Completing the square for a Coulomb potential with a 1/r⁴ core in three dimensions

(a) A particle in three dimensions has H = −∇² + V with V = 1/(2r⁴) − 12/r (ħ²/2m = 1). E₀ is its lowest energy. Bound E₀ from below by factorizing H, and from above by a trial state.
(b) As in (a), with V = 1/(2r⁴) − 20/r.
(c) As in (a), with V = 1/(2r⁴) − 36/r.

Bounds are rounded outwards (lower ones down, upper ones up). Gaps, and the percentages by which bounds miss, come from the rounded numbers as printed.

(a) The ground state has no node, so work among radial states. Here ∇²ψ = ψ″ + 2ψ′/r, with weight r².

For real W(r), integrating ‖ψ′ + Wψ‖² by parts gives H = A†A + U, with A = d/dr + W and U = V + div W − W², where div W = W′ + 2W/r (it is enough to treat ψ that vanish near r = 0). As A†A ≥ 0, E₀ ≥ inf U, and a number lies under U if the difference can be written with no negative term.

With W = a, U = −a² + (2a − 12)/r + 1/(2r⁴), and inf U is largest near a = 1.63. For W = 2,
  div W = 4/r and W² = 4
  U = −4 − 8/r + 1/(2r⁴)
  r⁴(U + 68/5) = 48r⁴/5 − 8r³ + 1/2 = (r − 5/8)²(48r²/5 + 4r + 5/4) + 3/256 ≥ 0
so E₀ ≥ −68/5 = −13.6.

With W = b + a/r², U = −b² + (2b − 12)/r − 2ab/r² + (1/2 − a²)/r⁴, and inf U is largest near a = −0.707 and b = 2.22. For W = 11/5 − 7/(10r²),
  div W = 22/(5r) and W² = 121/25 − 77/(25r²) + 49/(100r⁴)
  U = −121/25 − 38/(5r) + 77/(25r²) + 1/(100r⁴)
  r⁴(U + 143/15) = 352r⁴/75 − 38r³/5 + 77r²/25 + 1/100 = (352/75)r²(r − 285/352)² + 29r²/8800 + 1/100 ≥ 0
so E₀ ≥ −143/15 > −9.54.

Upper bound. The mean energy of any trial state is at least E₀. Take ψ = φ = r³ e^(−9r/2), so that ψ′/φ = 3/r − 9/2. Averaging over the normalized φ², ⟨rⁿ⁺¹⟩/⟨rⁿ⟩ = (n + 9)/9, so ⟨1/r⁴⟩ = 2187/560, ⟨1/r²⟩ = 81/56 and ⟨1/r⟩ = 9/8. Then
  kinetic = ⟨81/4 − 27/r + 9/r²⟩ = 81/4 − 243/8 + 729/56 = 81/28
  potential = ⟨−12/r + 1/(2r⁴)⟩ = −27/2 + 2187/1120 = −12933/1120
and E₀ ≤ 81/28 − 12933/1120 = −9693/1120 < −8.65.

So −9.54 ≤ E₀ ≤ −8.65, a gap of 12% of the zero-point energy (7.60). Numerically (uncertified) E₀ ≈ −8.758. On the same scale the lower bounds −13.60 and −9.54 miss it by 64% and 10%, and the upper by 1.4%. In the numerical state, and for the last W, ⟨A†A⟩ makes up 7% of E₀ + 143/15 and ⟨U + 143/15⟩ the other 93%.

(b) With W = a, U = −a² + (2a − 20)/r + 1/(2r⁴), and inf U is largest near a = 2.00. For W = 2,
  div W = 4/r and W² = 4
  U = −4 − 16/r + 1/(2r⁴)
  r⁴(U + 28) = 24r⁴ − 16r³ + 1/2 = (r − 1/2)²(24r² + 8r + 2) ≥ 0
so E₀ ≥ −28.

With W = b + a/r², U = −b² + (2b − 20)/r − 2ab/r² + (1/2 − a²)/r⁴, and inf U is largest near a = −0.707 and b = 3.17. For W = 16/5 − 7/(10r²),
  div W = 32/(5r) and W² = 256/25 − 112/(25r²) + 49/(100r⁴)
  U = −256/25 − 68/(5r) + 112/(25r²) + 1/(100r⁴)
  r⁴(U + 103/5) = 259r⁴/25 − 68r³/5 + 112r²/25 + 1/100 = (259/25)r²(r − 170/259)² + 108r²/6475 + 1/100 ≥ 0
so E₀ ≥ −103/5 = −20.6.

Upper bound. Take ψ = φ = r³ e^(−11r/2), so that ψ′/φ = 3/r − 11/2. Averaging over the normalized φ², ⟨rⁿ⁺¹⟩/⟨rⁿ⟩ = (n + 9)/11, so ⟨1/r⁴⟩ = 14641/1680, ⟨1/r²⟩ = 121/56 and ⟨1/r⟩ = 11/8. Then
  kinetic = ⟨121/4 − 33/r + 9/r²⟩ = 121/4 − 363/8 + 1089/56 = 121/28
  potential = ⟨−20/r + 1/(2r⁴)⟩ = −55/2 + 14641/3360 = −77759/3360
and E₀ ≤ 121/28 − 77759/3360 = −63239/3360 < −18.82.

So −20.60 ≤ E₀ ≤ −18.82, a gap of 13% of the zero-point energy (13.3). Numerically (uncertified) E₀ ≈ −19.041. On the same scale the lower bounds −28.00 and −20.60 miss it by 67% and 12%, and the upper by 1.7%. In the numerical state, and for the last W, ⟨A†A⟩ makes up 8% of E₀ + 103/5 and ⟨U + 103/5⟩ the other 92%.

(c) With W = a, U = −a² + (2a − 36)/r + 1/(2r⁴), and inf U is largest near a = 2.49. For W = 2,
  div W = 4/r and W² = 4
  U = −4 − 32/r + 1/(2r⁴)
  r⁴(U + 323/5) = 303r⁴/5 − 32r³ + 1/2 = (r − 2/5)²(303r²/5 + 412r/25 + 1516/875) + (1536/875)(r − 57/160)² ≥ 0
so E₀ ≥ −323/5 = −64.6.

With W = b + a/r², U = −b² + (2b − 36)/r − 2ab/r² + (1/2 − a²)/r⁴, and inf U is largest near a = −0.707 and b = 4.74. For W = 47/10 − 7/(10r²),
  div W = 47/(5r) and W² = 2209/100 − 329/(50r²) + 49/(100r⁴)
  U = −2209/100 − 133/(5r) + 329/(50r²) + 1/(100r⁴)
  r⁴(U + 977/20) = 669r⁴/25 − 133r³/5 + 329r²/50 + 1/100 = (r − 1/2)²(669r²/25 + 4r/25 + 1/25) + r²/100 ≥ 0
so E₀ ≥ −977/20 = −48.85.

Upper bound. Take ψ = φ = r⁴ e^(−9r), so that ψ′/φ = 4/r − 9. Averaging over the normalized φ², ⟨rⁿ⁺¹⟩/⟨rⁿ⟩ = (n + 11)/18, so ⟨1/r⁴⟩ = 729/35, ⟨1/r²⟩ = 18/5 and ⟨1/r⟩ = 9/5. Then
  kinetic = ⟨81 − 72/r + 16/r²⟩ = 81 − 648/5 + 288/5 = 9
  potential = ⟨−36/r + 1/(2r⁴)⟩ = −324/5 + 729/70 = −3807/70
and E₀ ≤ 9 − 3807/70 = −3177/70 < −45.38.

So −48.85 ≤ E₀ ≤ −45.38, a gap of 14% of the zero-point energy (25.0). Numerically (uncertified) E₀ ≈ −45.734. On the same scale the lower bounds −64.60 and −48.85 miss it by 75% and 12%, and the upper by 1.4%. In the numerical state, and for the last W, ⟨A†A⟩ makes up 8% of E₀ + 977/20 and ⟨U + 977/20⟩ the other 92%.